A one-dimensional complex ABC with contact forces

The real line holds one particle A of mass 5 and charge −1, one particle B of mass 1 and charge −1 and one particle C of mass 5 and charge 1. H = Σpᵢ²/2mᵢ + Σgᵢⱼδ(xᵢ − xⱼ) over three pairs (ħ = 1), with the charges' products g(AB) = 1, g(AC) = −1 and g(BC) = −1. Is ABC stable, and where is the bottom E of its spectrum?

Decimal bounds, including those on the margin of stability, are rounded outwards (lower ones down, upper ones up). Percentages come from the printed bounds.

A pair of reduced mass μ has the cusp exp(−κ|x|), with κ = −μg: κ(AB) = −1 × 5/6 = −5/6, κ(AC) = 1 × 5/2 = 5/2 and κ(BC) = 1 × 5/6 = 5/6. So AC is bound at −½ × 5/2 × 1 = −5/4 and BC is bound at −½ × 5/6 × 1 = −5/12.

Hall–Post: the internal kinetic energy is the sum of the pairs' relative ones with weights (mᵢ + mⱼ)/11, and each weight divides that pair's energy. Dropping the AB repulsion leaves E ≥ −(5/4)/(10/11) − (5/12)/(6/11) = −77/36 ≥ −2.1389.

Barta: E is at least the least Hψ/ψ of any positive ψ. The product ψ of the three cusps cancels every δ, and decays in each gap at the rate a = Σκ of the pairs spanning it. With vᵢ = −∂ᵢ ln ψ/mᵢ, the three orderings up to reflection have
ordering | a | v | Hψ/ψ = −Σ½mv²
ABC | 5/3, 10/3 | −1/3, −5/3, 2/3 | −5/18 − 25/18 − 10/9 = −25/9
ACB | 5/3, 0 | −1/3, 1/3, 0 | −5/18 − 5/18 = −5/9
BAC | 0, 10/3 | 0, −2/3, 2/3 | −10/9 − 10/9 = −20/9
The least value, in ABC, proves E ≥ −25/9 ≥ −2.7778. The rate between B and AC is 0, so ψ is not normalizable and is no trial state.

The v need not be a gradient. Squaring ∂ᵢ + mᵢvᵢ proves E ≥ −max Σ½mv² whenever the separation speeds of two neighbours, before and after their exchange, add up to at least −2g: −2 for AB, 2 for AC and 2 for BC. The optimum rounds to this, with v reversed and negated in mirror images.
ordering | v | Σ½mv²
ABC | −0.01, −1.5, 0.3 | 1.35025
ACB | −0.54, 0.42, 0.62 | 1.3622
BAC | −0.01, −0.52, 0.52 | 1.35205
In BAC, for instance, BA has −0.51 − 1.49 = −2 with ABC and AC has 1.04 + 0.96 = 2 with BCA. Hence E ≥ −1.3622.

For an upper bound, let the rate in a gap depend freely on the two groups that it separates: a = 2.4 for A–BC, 0.11 for B–AC and 2.7 for C–AB.
ordering | probability | v | Σ½mv² | contacts Σga
ABC | 0.0211 | −0.48, −0.3, 0.54 | 1.350 | 2.4 − 2.7 = −0.3
ACB | 0.5182 | −0.48, 0.458, 0.11 | 1.106 | −2.4 − 0.11 = −2.51
BAC | 0.4607 | −0.11, −0.518, 0.54 | 1.406 | 0.11 − 2.7 = −2.59
The unrounded entries give E ≤ −1.2506, and sums of 3, 8 and 24 such functions give −1.2633, −1.2748 and −1.2763 (0.53 s).

Against E ≤ −1.2763, relative gaps are 68% for Hall–Post, 118% for Barta and 6.2% for the unrounded v, whose bound is −1.3559 (7 ms). Dropping the AB repulsion lowers that to −1.695. Uncertified, the optimum's multipliers (and the trial state) give probability 0.410 (0.499) to ACB, 0.425 (0.457) to BAC and 0.165 (0.044) to ABC, while ⟨δ⟩ is 0.01 (0.16) for AB, 2.22 (2.45) for AC and 0.50 (0.26) for BC.

Thresholds are −5/4 for B + AC, −5/12 for A + BC and 0 for C + AB. So ABC is stable, by at least 0.0263 and at most 0.1059, against B + AC.